⁶⁴Ni in the p3/2–f5/2–p1/2–g9/2 shell model with a Gaussian force

⁶⁴Ni is modelled as eight neutrons outside an inert ⁵⁶Ni core, in the finite basis of the orbits 1p3/2, 0f5/2, 1p1/2 and 0g9/2 at ε = 0, 0.8, 1.1 and 3.5 MeV. They interact only through the force v exp(−r₁₂²/(0.6 b)²), for oscillator orbitals of length b, with v = −48 MeV in spin singlets and −12 MeV in triplets. Bound the ground-state energy E, the lowest of 24,426 levels.

Bounds are rounded outwards (lower ones down, upper ones up). Gaps come from the printed numbers, and each set of other percentages is rounded to sum to 100%, counting any unlisted rest.

Some diagonal elements of the interaction V, in MeV:
p3/2–p3/2, J = 0, 2: −1.07, −0.33
p3/2–f5/2, J = 1…4: −0.11, −0.15, −0.05, −0.40
p3/2–p1/2, J = 1, 2: −0.08, −0.58
f5/2–f5/2, J = 0, 2, 4: −1.16, −0.34, −0.16
f5/2–p1/2, J = 2, 3: −0.37, −0.06
p1/2–p1/2, J = 0: −0.58
Between J = 0 pairs in p3/2, f5/2, p1/2, g9/2, V ≈ [−1.07, −0.44, −0.70, −0.58; −0.44, −1.16, −0.33, −0.96; −0.70, −0.33, −0.58, −0.39; −0.58, −0.96, −0.39, −1.32].

Average over all determinants of (p3/2)⁴ (f5/2)⁴. Pair counts times means of the unrounded V are 6·(−0.454) for p3/2–p3/2, 16·(−0.209) for p3/2–f5/2 and 6·(−0.288) for f5/2–f5/2. With Σε = 3.2, this centroid gives E ≤ −4.59.

H is the sum over 28 pairs of V + (ε₁ + ε₂)/7, whose lowest eigenvalues are at least −2.426 (J = 0⁺), −0.951 (J = 2⁺), −0.725 (J = 0⁺) and −0.366 (J = 4⁺). So E ≥ 28·(−2.426) ≥ −67.93. By Yang's bound one pair state holds at most 8·16/(2·22) = 32/11 pairs, so filling the multiplets gives E ≥ (32/11)·(−2.426) + (160/11)·(−0.951) + (32/11)·(−0.725) + (84/11)·(−0.366) ≥ −25.80.

Minimizing ⟨H⟩ over two-body density matrices that obey necessary conditions gives a lower bound. Coupled to good angular momentum, the matrix has 65 entries. D, Q and G require ⟨O†O⟩ ≥ 0 for O = aa, a†a† and a†a, and T1 and T2 require ⟨O†O + OO†⟩ ≥ 0 for a†a†a† and a†a†a, in blocks labelled by the rank and parity of O. Where a row's optimum clearly violates a block not yet imposed, one is named.
conditions | blocks, largest size | E ≥ | gap | violated eigenvalue | time
D | 13, 6 | −67.913 | 2445% | G(1⁺): −3.9 | 20 ms
DQ | 26, 6 | −67.509 | 2429% | G(1⁺): −3.0 | 50 ms
DG | 29, 9 | −7.258 | 7.2% | Q(0⁺): −0.081 | 70 ms
DQG | 42, 9 | −7.228 | 6.0% | T2(5/2⁻): −0.027 | 90 ms
+T1 | 63, 16 | −7.224 | 5.9% | T2(5/2⁻): −0.015 | 0.2 s
+T2 | 88, 50 | −7.113 | 1.4% | – | 1 s
From above, Hartree–Fock (0.1 s) gives −5.733, seniority 0 (20 states, 10 ms) gives −7.043 and diagonalization in the better parity sector (12,240 states, 0.5 s) gives −7.078. So −7.113 ≤ E ≤ −7.078 MeV, with the lower bound from the +T2 row, whose own certificate isn't printed. Gaps to that upper bound are shares of 2.488 MeV, the trial state's gain below the centroid.

In the trial state, the DQG certificate's squares make up its gap of 0.150 MeV (D 52%, G 43%, Q 5%). Of its 16 G blocks, these matter most. Listed, from unrounded values, are the lowest eigenvalue at the DQ optimum, the MeV lost if the block is dropped, its squares' value in the trial state, and the main transitions in its leading square.
block | eigenvalue | loss | value | transitions
(1⁺) | −3.00 | 1.6 | 0.005 | 96% g9/2→g9/2
(3⁺) | −3.00 | 0.46 | 0.01 | 97% g9/2→g9/2
(3⁻) | −1.91 | 0.046 | 0.01 | 53% g9/2→p3/2, 44% g9/2→f5/2
(2⁻) | −1.88 | 0.038 | 0.01 | 97% g9/2→f5/2
(4⁻) | −1.91 | 0.018 | 0.01 | 40% g9/2→f5/2, 29% g9/2→p3/2, 28% g9/2→p1/2
(2⁺) | −3.00 | 0.018 | 0.01 | 61% p1/2→p3/2, 16% f5/2→p3/2, 10% p3/2→p1/2
(5⁻) | −1.91 | 0.0088 | 0.005 | 75% g9/2→f5/2, 14% g9/2→p1/2, 7% g9/2→p3/2

The orbits' occupations (uncertified), and the number of pairs in the fullest J = 0 state, with I the total spin:
optimum | p3/2 | f5/2 | p1/2 | g9/2 | pairs | ⟨I²⟩
DQ | 2.00 | 2.92 | 1.00 | 2.08 | 28.00 | −512.0
DQG | 3.70 | 2.80 | 1.32 | 0.19 | 1.76 | 0.0
+T1 | 3.70 | 2.78 | 1.34 | 0.19 | 1.75 | 0.0
+T2 | 3.74 | 2.72 | 1.38 | 0.16 | 1.74 | 0.2
Hartree–Fock | 3.99 | 2.09 | 1.91 | 0 | 1.00 | 5.5
seniority 0 | 3.74 | 2.70 | 1.40 | 0.16 | 1.75 | 0
diagonalization | 3.74 | 2.70 | 1.40 | 0.16 | 1.74 | 0

Neighbouring nuclei, with the same H, have these two lower bounds and upper bound:
nucleus | DQG | +T2 | E ≤
⁶²Ni | −5.21 | −5.15 | −5.12
⁶³Ni | −6.19 | −6.11 | −5.26
⁶⁴Ni | −7.23 | −7.12 | −7.07
⁶⁵Ni | −8.32 | −8.18 | −7.32
⁶⁶Ni | −9.47 | −9.29 | −9.24
Removing a neutron from ⁶⁴Ni changes E by 0.96 to 1.86 MeV. E(⁶³Ni) + E(⁶⁵Ni) − 2E(⁶⁴Ni) is between −0.15 and 1.66, which leaves its sign open.